Delsarte–Yudin and Cohn–Woo three-point bounds for 19 particles on the sphere S⁸ with the logarithmic repulsion −ln r

N = 19 classical particles lie on the unit sphere in ℝ⁹, and r is the chord between two. The energy E sums −ln r over all 171 pairs, and E₀ is its minimum.

Bounds are rounded outwards (lower ones down, upper ones up). The percentages that pairs and triples leave or close come from the printed bounds.

With t = x·y = 1 − r²/2, a pair has f(t) = −½ ln(2 − 2t). The zonal polynomials of S⁸ are P₁ = t, P₂ = (9t² − 1)/8, P₃ = (11t³ − 3t)/8, P₄ = (143t⁴ − 66t² + 3)/80, … By the addition theorem, each structure factor S_k = 1 + (2/19) Σ_pairs P_k(t) is a sum of squares. For h = Σ c_k P_k,
E = 180.5 c₀ − 9.5 h(1) + Σ_pairs (f − h) + 9.5 Σ_(k≥1) c_k S_k,
so E₀ ≥ 180.5 c₀ − 9.5 h(1) if h ≤ f and c₁, c₂, … ≥ 0.

Where should h touch f? The uniform moments are ⟨t^j⟩ = 0, 1/9, 0, 1/33, … If S₁ to S_m vanished, a particle's 18 partners would have Σ t^j = 19⟨t^j⟩ − 1 = −1, 10/9, −1, −14/33, … up to j = m. Rule m, the Gauss or Radau quadrature for these sums, puts w partners at each root t of a polynomial. As f's derivatives are nonnegative, its Hermite interpolant there is an h ≤ f. Each has c_k ≥ 0, and proves E₀ ≥ 9.5 Σ w f. The last column is the rule's own 1 + Σ w P_(m+1)(t), which no real configuration can make negative. All entries are calculated from the unrounded t and w.
m | polynomial | t (w) | f(t) | lower bound | S_(m+1)
1 | 18t + 1 | −1/18 (18) | −0.3736 | −63.89 | −1.2
2 | (t + 1)(153t − 1) | −1 (1.11), 0.007 (16.89) | −0.6931, −0.3433 | −62.394 | −0.15
3 | 81t² + 72t − 1 | −0.903 (1.36), 0.014 (16.64) | −0.6682, −0.3397 | −62.3310 | 2.4
At m = 4, the rule has a root outside (−1, 1). Rule 3 has S₅ = 0.45, S₆ = 1.2, S₇ = 0.66, S₈ = 1.3, S₉ = 0.90, and nothing negative up to k = 16, so by duality those degrees add nothing.

For an explicit h of degree 3, round the nodes to −0.9, −0.9, 0, 0 (doubled where h is tangent). Calculated unrounded and shown to 6 decimals, f's divided differences are
order 0: −0.667501, −0.667501, −0.346574, −0.346574
order 1: 0.263158, 0.356585, 0.5
order 2: 0.103808, 0.159349
order 3: 0.061712
h = −0.667501 + 0.263158(t + 0.9) + 0.103808(t + 0.9)² + 0.061712(t + 0.9)²t
= −0.346574 + 0.5t + 0.21489t² + 0.061712t³
= −0.322697 + 0.516831 P₁ + 0.191014 P₂ + 0.044882 P₃.
Here f − h = (t + 0.9)²t² f⁽⁴⁾(ξ)/24 ≥ 0, h(1) = 0.43003 and E₀ ≥ −62.333.

Could real particles follow rule 3? Call its shells A, B. The polynomials ℓ_a = Σ ℓ_ak P_k that are 1 on shell a and 0 on the others are 0.0149 − 1.0914 P₁, 0.9851 + 1.0914 P₁. Sums of their products would be uniform averages, so a pair in shell c, at t, would carry 19 Σ ℓ_ak ℓ_bk P_k(t)/n_k − ℓ_a(1)δ_bc − ℓ_b(1)δ_ac triangles with the other sides a and b, where n_k = 1, 9 counts harmonics. The table uses the unrounded t and ℓ.
ab on c | Gram determinant | count
AA on A | −2.914 | −0.112
AB on A | −0.607 | 0.473
BB on A | 0.185 | 16.167
AA on B | −0.607 | 0.039
AB on B | 0.185 | 1.321
BB on B | 0.999 | 14.318
The count is negative for AA on A. The count is positive, although a negative determinant forbids the triangle, for AB on A and AA on B. About one particle, each of its B partners would see others at azimuthal cosines −0.903 (×1.321), 0.013 (×14.318), so (from the unrounded values) their structure factors on S⁷ would start 0, 0, 0.04, 2.39, 0.5, 1.09.

For three distinct particles x, y, z let u = x·y, v = x·z, p = y·z − uv and q = (1 − u²)(1 − v²). The zonal polynomials of the azimuths about x become Q₀ = 1, Q₁ = p, Q₂ = (8p² − q)/7, Q₃ = (10p³ − 3pq)/7, Q₄ = (40p⁴ − 20p²q + q²)/21, Q₅ = (56p⁵ − 40p³q + 5pq²)/21, … Averaged over triples, M_k[i, j] = 17⟨u^i v^j Q_k⟩ + ⟨u^(i+j) (1 − u²)^k⟩ is positive semidefinite, by the same addition theorem, and the Gram determinant requires q ≥ p². A semidefinite program adds this up to total degree D, and interval arithmetic verifies its bound.
D | moments | nearest shells t (w) with w > 0.06, uncertified | lower bound | seconds
6 | 22 | −1 (0.8), −0.66 (0.6), 0.01 (16.4), 0.28 (0.2) | −62.3125 | 0.4
8 | 40 | −1 (0.8), −0.88 (0.4), −0.06 (8.8), 0.07 (8.1) | −62.2896 | 0.6
10 | 66 | −1 (0.9), −0.81 (0.2), −0.3 (0.3), −0.02 (12.7), 0.12 (3.8) | −62.2867 | 1.0
12 | 101 | …, −0.85 (0.1), −0.69 (0.1), −0.09 (5.2), 0.04 (11.3), 0.26 (0.4) | −62.2855 | 3.2
14 | 146 | …, −0.79 (0.3), −0.28 (0.2), −0.03 (10), 0.06 (6.4), 0.3 (0.3) | −62.2841 | 6.7
16 | 203 | …, −0.8 (0.3), −0.08 (2.8), 0.01 (13.3), 0.17 (0.5), 0.3 (0.3) | −62.2840 | 26
At D = 16 the partners aren't all resolved into sharp shells. Each t is a group's mean, and the rms spread about the means is 0.02.

The best of 1000 numerical descents has, numerically, 3 kinds of site (9 + 9 + 1). Its pairs lie at t = −0.993 (×9), −0.303 (×9), −0.083 (×36), −0.022 (×36), 0.059 (×72), 0.192 (×9), where f = −0.6915, −0.4790, −0.3867, −0.3572, −0.3164, −0.2399 (at the unrounded t). Its verified energy gives −62.2840 ≤ E₀ ≤ −62.2518. Random positions average −53.589, so the correlation energy (the amount that the upper bound saves) is 8.663. Pairs alone leave 0.91% of the correlation energy. Triples close 23.4% of that at D = 6, 52.3% at D = 8, 55.9% at D = 10, 57.4% at D = 12, 59.2% at D = 14 and 59.3% at D = 16, leaving 0.37%.

At D = 8 the gain over pairs (uncertified) falls to 92% without q ≥ p², 69% without M₀, 35% without M₁ and 54% without M₂. It stays above 95% without any one of M₃ and M₄. At D = 16, S₁ to S₅ are 0, 0.0038, 0.0069, 2.5, 0.13 in the relaxed optimum (where 0 means under 10⁻⁴) and 0, 0.00016, 0.070, 2.4, 0.12 in the trial. On the trial, the certificate's slack comes from penalized triangles (66%), M₀ (22%), M₂ (6%) and smaller terms (6%). No pair's slack can exceed the gap, so interval bounds on it show that a ground state has every r ≥ 0.3.